16 bosons with Coulomb and harmonic forces in 3D

In the 3D continuum (ħ = 1), 16 bosons have H = Σ pᵢ²/2 + Σ (−1/rᵢⱼ + 2rᵢⱼ²), with 120 pairs. Bound the lowest energy E at zero total momentum.

Final and intermediate bounds are rounded outwards (lower ones down, upper ones up), with their coefficients rounded in the safe direction. Gaps come from the printed numbers.

1. Hall and Post's identity. At zero total momentum Σ pᵢ² = Σ (pᵢ − pⱼ)²/16, so H is 1/8 of a sum over pairs of h = −∇² − 8/r + 16r².

2. A Coulomb envelope. Positive powers of r are convex in 1/r, so they lie above their tangents, and −∇² − g/r ≥ −g²/(2ℓ + 2)² at angular momentum ℓ.
Touching at r = 0.24, h ≥ −∇² + 2.7648 − 8.442368/r ≥ 2.7648 − 8.442368²/4 ≥ −15.06.
So E ≥ 15(−15.06) = −225.9.

3. Local energies. If φu > 0 and Q = r(h − ε)(φu)/φ ≥ 0, then h ≥ ε at that angular momentum, by Barta's inequality. The polynomial u is the series solution of Q = 0, cut off and rounded down.
ε = −15.8, φ = exp(−4.2r − r²): Q = −ru″ − (2 − 8.4r − 4r²)u′ + (0.4 + 4.16r − 16.8r² + 12r³)u.
Then u = 1 + 0.2r gives Q ≥ 5.92r − 15.2r² + 8.64r³ + 2.4r⁴ ≥ r(r − 0.69)²(11.9 + 2.4r), term by term.
ε = −13.9, φ = exp(−4.7r − r²): Q = −ru″ − (2 − 9.4r − 4r²)u′ + (1.4 − 2.19r − 18.8r² + 12r³)u.
Then u = 1 + 0.7r + 0.89r² gives Q ≥ 0.03r + 0.445r² + 4.01r³ − 8.34r⁴ + 10.6r⁵ ≥ 0, as 8.34² ≤ 4·4.01·10.6.
ε = −13.57, φ = exp(−5r − r²): Q = −ru″ − (2 − 10r − 4r²)u′ + (2 − 5.43r − 20r² + 12r³)u.
Then u = 1 + r + 1.095r² + 0.2216r³ gives Q ≥ 0.0008r² + 1.9053r³ − 8.4441r⁴ + 8.708r⁵ + 2.6592r⁶ ≥ r³(r − 0.409)²(10.88 + 2.6592r), term by term.
The first polynomial gives E ≥ 15(−15.8) = −237, and the last E ≥ 15(−13.57) ≥ −203.6.

4. A trial state. With all 16 in exp(−r²/2), the relative motion has the oscillator energy 45/2, half of it kinetic, and Σ⟨1/rᵢⱼ⟩ = 120·√(2/π) ≥ 95.746 and Σ⟨rᵢⱼ²⟩ = 120·3 = 360.

5. The upper bound. Stretching that state by t gives ⟨H⟩ ≤ 45/(4t²) − 95.746/t + 720t². At t = 0.21, E ≤ −169.0.

Result: −203.6 ≤ E ≤ −169.0. Relative to the trial state's kinetic energy, (45/4)/0.21² ≈ 255, the gaps are 22.3% (Coulomb envelope), 26.7% (first polynomial) and 13.6% (last polynomial). The pair's numerical solution, which guided each ε, would give −202.9 (uncertified).

Second case. 16 bosons have H = Σ pᵢ²/2 + Σ (−1/rᵢⱼ + 8rᵢⱼ²), with 120 pairs.

1. Hall and Post's identity. At zero total momentum Σ pᵢ² = Σ (pᵢ − pⱼ)²/16, so H is 1/8 of a sum over pairs of h = −∇² − 8/r + 64r².

2. A Coulomb envelope.
Touching at r = 0.2, h ≥ −∇² + 7.68 − 9.024/r ≥ 7.68 − 9.024²/4 ≥ −12.68.
So E ≥ 15(−12.68) = −190.2.

3. Local energies.
ε = −9.7, φ = exp(−4.2r − 2r²): Q = −ru″ − (2 − 8.4r − 8r²)u′ + (0.4 + 4.06r − 33.6r² + 48r³)u.
Then u = 1 + 0.2r gives Q ≥ 5.82r − 31.2r² + 41.2r³ + 9.6r⁴ ≥ r(r − 0.34)²(47.7 + 9.6r), term by term.
ε = −8.6, φ = exp(−5.7r − 2r²): Q = −ru″ − (2 − 11.4r − 8r²)u′ + (3.4 − 11.89r − 45.6r² + 48r³)u.
Then u = 1 + 1.7r + 2.2r² gives Q ≥ 0.07r + 5.42r² − 20.5r³ − 18.8r⁴ + 105r⁵ ≥ r²(r − 0.322)²(48.82 + 105r), term by term.
ε = −8.41, φ = exp(−6.4r − 2r²): Q = −ru″ − (2 − 12.8r − 8r²)u′ + (4.8 − 20.55r − 51.2r² + 48r³)u.
Then u = 1 + 2.4r + 3.615r² + 2.381r³ gives Q ≥ 0.004r² + 11.530r³ − 61.674r⁴ + 51.612r⁵ + 114.28r⁶ ≥ r³(r − 0.30)²(120 + 114.28r), term by term.
The first polynomial gives E ≥ 15(−9.7) = −145.5, and the last E ≥ 15(−8.41) ≥ −126.2.

4. A trial state. As in the last case.

5. The upper bound. Stretching that state by t gives ⟨H⟩ ≤ 45/(4t²) − 95.746/t + 2880t². At t = 0.177, E ≤ −91.6.

Result: −126.2 ≤ E ≤ −91.6. Relative to the trial state's kinetic energy, (45/4)/0.177² ≈ 359, the gaps are 27.5% (Coulomb envelope), 15.0% (first polynomial) and 9.6% (last polynomial). The pair's numerical solution would give −123.3 (uncertified).